Ising model on the stretched diamond lattice, with J₁, J₂, J₃, J₄, J₄′ and h

The infinite stretched diamond lattice has sites (0,0,0), (1,1,1), repeated with periods (2,2,0), (2,−2,0) and (2,0,2), with metric R² = x² + y² + 3z². Each site has a spin σ = ±1, and H = Σ J σᵢσⱼ − Σ h σᵢ, counting each pair once, with couplings labelled by symmetry class.

class | R² | example | pairs per site
1 | 5 | (0,0,0) to (1,1,1) | 2
2 | 8 | (0,0,0) to (2,2,0) | 2
3 | 13 | (0,0,0) to (−3,1,1) | 4
4 | 16 | (0,0,0) to (2,0,2), Δz = ±2 | 4
4′ | 16 | (0,0,0) to (4,0,0), Δz = 0 | 2

Bound the ground-state energy per site, E₀, for (J₁, J₂, J₃, J₄, J₄′, h) = (12, 9, 1, 2, 1, 23), (10, 5, 3, 3, −1, 77), (5, 2, 1, 1, 1, 41) and (8, 6, 2, 5, 3, 102).

With spatial averages M = ⟨σ⟩ and C = ⟨σᵢσⱼ⟩, the energy per site is E = 2J₁C₁ + 2J₂C₂ + 4J₃C₃ + 4J₄C₄ + 2J₄′C₄′ − hM. An inequality that holds in every state of a small cluster can be averaged over all the cluster's symmetry images. That makes it a linear constraint on these moments in any configuration, periodic or not. Below, a, b, c, … are the values on a cluster's sites, in order, and brackets give the classes of their pairs. Each step adds a constraint that the last optimum violates, and minimizes E again. The steps were picked from a wider search, with the final certificate known.

For (12, 9, 1, 2, 1, 23), E = −23M + 24C₁ + 18C₂ + 4C₃ + 8C₄ + 2C₄′. Term by term, E ≥ −79 at the moments (M, C₁, C₂, C₃, C₄, C₄′) = (1, −1, −1, −1, −1, −1).
On the pair a (0,0,0), b (2,2,0) [in class 2], L₁ = ⟨(1−a)(1−b)⟩ = 1 − 2M + C₂ ≥ 0. It was −2 at the last optimum; now linear programming gives E ≥ −56 at (0, −1, −1, −1, −1, −1).
On the triangle a (0,0,0), b (2,2,0), c (1,1,1) [ac, bc in class 1; ab in 2], ⟨(a+b+c)²⟩ = 3 + 4C₁ + 2C₂ ≥ 1, as the sum is odd, so L₂ = 1 + 2C₁ + C₂ ≥ 0. It was −2; now E ≥ −43 at (1, −1, 1, −1, −1, −1).
On (0,0,0), (1,1,1) [in class 1], L₃ = ⟨(1−a)(1−b)⟩ = 1 − 2M + C₁ ≥ 0. It was −2; now E ≥ −107/3 at (1/3, −1/3, −1/3, −1, −1, −1).
On the tetrahedron a (0,0,0), b (2,2,0), c (1,1,1), d (2,0,2) [ac, bc, cd in 1; ab in 2; ad, bd in 4], ⟨(a+b+c+d−1)²⟩ = 5 − 8M + 6C₁ + 2C₂ + 4C₄ ≥ 1, so L₄ = 2 − 4M + 3C₁ + C₂ + 2C₄ ≥ 0. It was −8/3; now E ≥ −28 at (0, 0, −1, −1, −1/2, −1).
On the square a (2,−2,0), b (0,0,0), c (4,0,0), d (2,2,0) [ab, ac, bd, cd in 2; ad, bc in 4′], ⟨(a+b+c+d−1)²⟩ = 5 − 8M + 8C₂ + 4C₄′ ≥ 1, so L₅ = 1 − 2M + 2C₂ + C₄′ ≥ 0. It was −2; now E ≥ −24 at (0, 0, −1, −1, −1/2, 1).
On the tetrahedron a (0,0,0), b (2,2,0), c (3,−1,1), d (1,1,1) [ad, bd in 1; ab, cd in 2; ac, bc in 3], ⟨(a+b+c+d−1)²⟩ = 5 − 8M + 4C₁ + 4C₂ + 4C₃ ≥ 1, so L₆ = 1 − 2M + C₁ + C₂ + C₃ ≥ 0. It was −1; now E ≥ −85/4 at (−1/4, 0, −1, −1/2, −1, 1/2).
On a (0,0,0), b (2,2,0), c (1,1,1), d (2,0,2), e (0,2,2) [ac, bc, cd, ce in 1; ab, de in 2; ad, ae, bd, be in 4], ⟨(a+b+c+d+e)²⟩ = 5 + 8C₁ + 4C₂ + 8C₄ ≥ 1, so L₇ = 1 + 2C₁ + C₂ + 2C₄ ≥ 0. It was −2; now E ≥ −91/5 at (1/5, −1/5, −3/5, 1/5, 0, 3/5).
The certificate is E + 91/5 = (11/10)L₁ + (49/10)L₂ + (11/5)L₄ + 2L₅ + 4L₆ + (9/5)L₇, in which no term is negative. From above, a search of periodic cells suggests σ = −1 only where 2x + z ≡ 0, 2 mod 5 (10-site cell). Per cell 12 of 20, 16 of 20, 16 of 40, 20 of 40 and 4 of 20 pairs are antiparallel, which matches the optimum, so E₀ = −91/5.
Relative to the ordering energy (a uniformly random configuration’s energy minus this one’s), 91/5, the gap went 334%, 208%, 136%, 96%, 54%, 32%, 17%, 0, and dropping one constraint reopens it to 1.3% (L₁), 54% (L₂), 8.1% (L₄), 18% (L₅), 26% (L₆) or 17% (L₇). For general couplings the multipliers are (16J₂ + h − 8J₁ − 24J₃ − 36J₄′)/10 on L₁, (8J₁ + 4J₂ − 16J₃ − 20J₄ − 4J₄′ − h)/10 on L₂, (2J₁ − 4J₂ − 4J₃ + 4J₄′ + h)/5 on L₄, 2J₄′ on L₅, 4J₃ on L₆ and (4J₂ + 4J₃ + 10J₄ − 2J₁ − 4J₄′ − h)/5 on L₇. Varying h alone, the proof holds for 12 ≤ h ≤ 32. Below 12 the structure is beaten by σ = −1 only where y ≡ 0, 1 mod 4 (4-site cell), with moments (0, 0, −1, 0, 0, 1). Above 32 it is beaten by σ = −1 only where y ≡ 0 mod 3 (6-site cell), with moments (1/3, −1/3, −1/3, 1/3, 1/3, 1/3).

For (10, 5, 3, 3, −1, 77), E = −77M + 20C₁ + 10C₂ + 12C₃ + 12C₄ − 2C₄′. With L₁ to L₇, E ≥ −73 at (1, 1, 1, −1, −1, 1).
On (0,0,0), (2,0,2) [in class 4], L₈ = ⟨(1−a)(1−b)⟩ = 1 − 2M + C₄ ≥ 0. It was −2; now E ≥ −49 at (1, 1, 1, −1, 1, 1).
On (0,0,0), (−3,1,1) [in class 3], L₉ = ⟨(1−a)(1−b)⟩ = 1 − 2M + C₃ ≥ 0. It was −2; now E ≥ −81/2 at (1/2, 0, 0, 0, 0, 1).
On a (0,0,0), b (−1,−1,1), c (1,1,1), d (2,0,2), e (0,2,2) [ab, ac, cd, ce in 1; bc, de in 2; bd, be in 3; ad, ae in 4], ⟨(a+b+c+d+e−2)²⟩ = 9 − 20M + 8C₁ + 4C₂ + 4C₃ + 4C₄ ≥ 1, so L₁₀ = 2 − 5M + 2C₁ + C₂ + C₃ + C₄ ≥ 0. It was −1/2; now E ≥ −187/5 at (3/5, 1/5, 1/5, 1/5, 1/5, 1).
On a (0,0,0), b (−2,2,0), c (−1,−1,1), d (1,1,1), e (−2,0,2), f (0,2,2) [ac, ad, ce, df in 1; ab, cd, ef in 2; bc, bd, cf, de in 3; ae, af, be, bf in 4], ⟨(a+b+c+d+e+f−3)²⟩ = 15 − 36M + 8C₁ + 6C₂ + 8C₃ + 8C₄ ≥ 1, so L₁₁ = 7 − 18M + 4C₁ + 3C₂ + 4C₃ + 4C₄ ≥ 0. It was −4/5; now E ≥ −106/3 at (2/3, 1/3, 1/3, 1/3, 1/3, 1).
The certificate is E + 106/3 = (9/4)L₁ + (29/3)L₃ + (5/3)L₈ + (5/3)L₉ + (31/12)L₁₁ + 2(1 − C₄′). Take σ = −1 only where 3x − z ≡ 0 mod 12 (12-site cell). Per cell 8 of 24, 8 of 24, 16 of 48, 16 of 48 and 0 of 24 pairs are antiparallel, which matches the optimum, so E₀ = −106/3.
Relative to the ordering energy, 106/3, the gap went 107%, 39%, 15%, 5.8%, 0, and dropping one constraint reopens it to 5.7% (L₁), 27% (L₃), 4.7% (L₈), 4.7% (L₉) or 5.8% (L₁₁). As C₁ = 1/3 − (1/2)L₁ + (1/3)L₃ − (2/3)L₈ − (2/3)L₉ + (1/6)L₁₁, any configuration within ε of E₀ has 1/3 − (2/5)ε ≤ C₁ ≤ 1/3 + (2/31)ε.

For (5, 2, 1, 1, 1, 41), E = −41M + 10C₁ + 4C₂ + 4C₃ + 4C₄ + 2C₄′. With L₁ to L₁₁, E ≥ −21 at (1, 1, 1, 1, 1, −1).
On (0,0,0), (4,0,0) [in class 4′], L₁₂ = ⟨(1−a)(1−b)⟩ = 1 − 2M + C₄′ ≥ 0. It was −2; now E ≥ −58/3 at (2/3, 1/3, 1/3, 1/3, 1/3, 1/3).
On a (1,−1,−1), b (3,1,−1), c (2,−2,0), d (0,0,0), e (4,0,0), f (2,2,0), g (3,−1,1), k (1,1,1) [ac, ad, be, bf, cg, dk, eg, fk in 1; ab, cd, ce, df, ef, gk in 2; ae, af, bc, bd, ck, dg, ek, fg in 3; ag, ak, bg, bk in 4; cf, de in 4′], ⟨(a+b+c+d+e+f+g+k−5)²⟩ = 33 − 80M + 16C₁ + 12C₂ + 16C₃ + 8C₄ + 4C₄′ ≥ 1, so L₁₃ = 8 − 20M + 4C₁ + 3C₂ + 4C₃ + 2C₄ + C₄′ ≥ 0. It was −2/3; now E ≥ −75/4 at (3/4, 1/2, 1/2, 1/2, 1/2, 1/2).
The certificate is E + 75/4 = (11/8)L₁ + (13/2)L₃ + (9/4)L₈ + (1/2)L₉ + (9/8)L₁₂ + (7/8)L₁₃. Take σ = −1 only at (0,0,0), (3,3,1), with periods (2,4,−2), (−2,4,2), (6,0,2) (16-site cell). Per cell 8 of 32, 8 of 32, 16 of 64, 16 of 64 and 8 of 32 pairs are antiparallel, which matches the optimum, so E₀ = −75/4.
Relative to the ordering energy, 75/4, the gap went 12%, 3.1%, 0, and dropping one constraint reopens it to 4.9% (L₁), 28% (L₃), 12% (L₈), 1.3% (L₉), 12% (L₁₂) or 3.1% (L₁₃). For general couplings the multipliers are (4J₂ + 3h − 12J₁ − 24J₃ − 24J₄ − 12J₄′)/8 on L₁, (h − 4J₂ − 8J₃ − 8J₄ − 4J₄′)/2 on L₃, (8J₄ + h − 4J₁ − 4J₂ − 8J₃ − 4J₄′)/4 on L₈, (h − 4J₁ − 4J₂ − 8J₄ − 4J₄′)/2 on L₉, (12J₄′ + h − 4J₁ − 4J₂ − 8J₃ − 8J₄)/8 on L₁₂ and (4J₁ + 4J₂ + 8J₃ + 8J₄ + 4J₄′ − h)/8 on L₁₃. Varying J₄ alone, the proof holds for 1/8 ≤ J₄ ≤ 9/8. Below 1/8 the structure is beaten by σ = +1 everywhere, with moments (1, 1, 1, 1, 1, 1). Above 9/8 it is beaten by σ = −1 only where 3x + 5y − z ≡ 0, 19 mod 24 (12-site cell), with moments (2/3, 1/3, 1/3, 1/2, 1/3, 1/3).

For (8, 6, 2, 5, 3, 102), E = −102M + 16C₁ + 12C₂ + 8C₃ + 20C₄ + 6C₄′. With L₁ to L₁₃, E ≥ −47 at (1/2, 0, 0, 1/2, 0, 0).
On a (2,−2,0), b (0,0,0), c (4,0,0), d (2,2,0), e (3,−1,1), f (1,1,1), g (2,0,2) [ae, bf, ce, df, eg, fg in 1; ab, ac, bd, cd, ef in 2; af, be, cf, de in 3; ag, bg, cg, dg in 4; ad, bc in 4′], ⟨(a+b+c+d+e+f+g−4)²⟩ = 23 − 56M + 12C₁ + 10C₂ + 8C₃ + 8C₄ + 4C₄′ ≥ 1, so L₁₄ = 11 − 28M + 6C₁ + 5C₂ + 4C₃ + 4C₄ + 2C₄′ ≥ 0. It was −1; now E ≥ −46 at (2/3, 1/3, 1/3, 1/2, 1/3, 1/3).
The certificate is E + 46 = 4L₁ + 6L₃ + 14L₈ + 3L₁₂ + L₁₃ + L₁₄. Take σ = −1 only where 3x + 5y − z ≡ 0, 19 mod 24 (12-site cell). Per cell 8 of 24, 8 of 24, 12 of 48, 16 of 48 and 8 of 24 pairs are antiparallel, which matches the optimum, so E₀ = −46.
Relative to the ordering energy, 46, the gap went 2.2%, 0, and dropping one constraint reopens it to 5.8% (L₁), 7.0% (L₃), 30% (L₈), 13% (L₁₂), 0.62% (L₁₃) or 2.2% (L₁₄). The simpler choice of σ = −1 only where 2x − y ≡ 0 mod 5 (10-site cell) has moments (3/5, 1/5, 1/5, 3/5, 1/5, 1/5), so the certificate's nonzero term is L₁₃ = 2/5, and it lies 2/5 above the lower bound.

The searches whose results were kept took 1 s.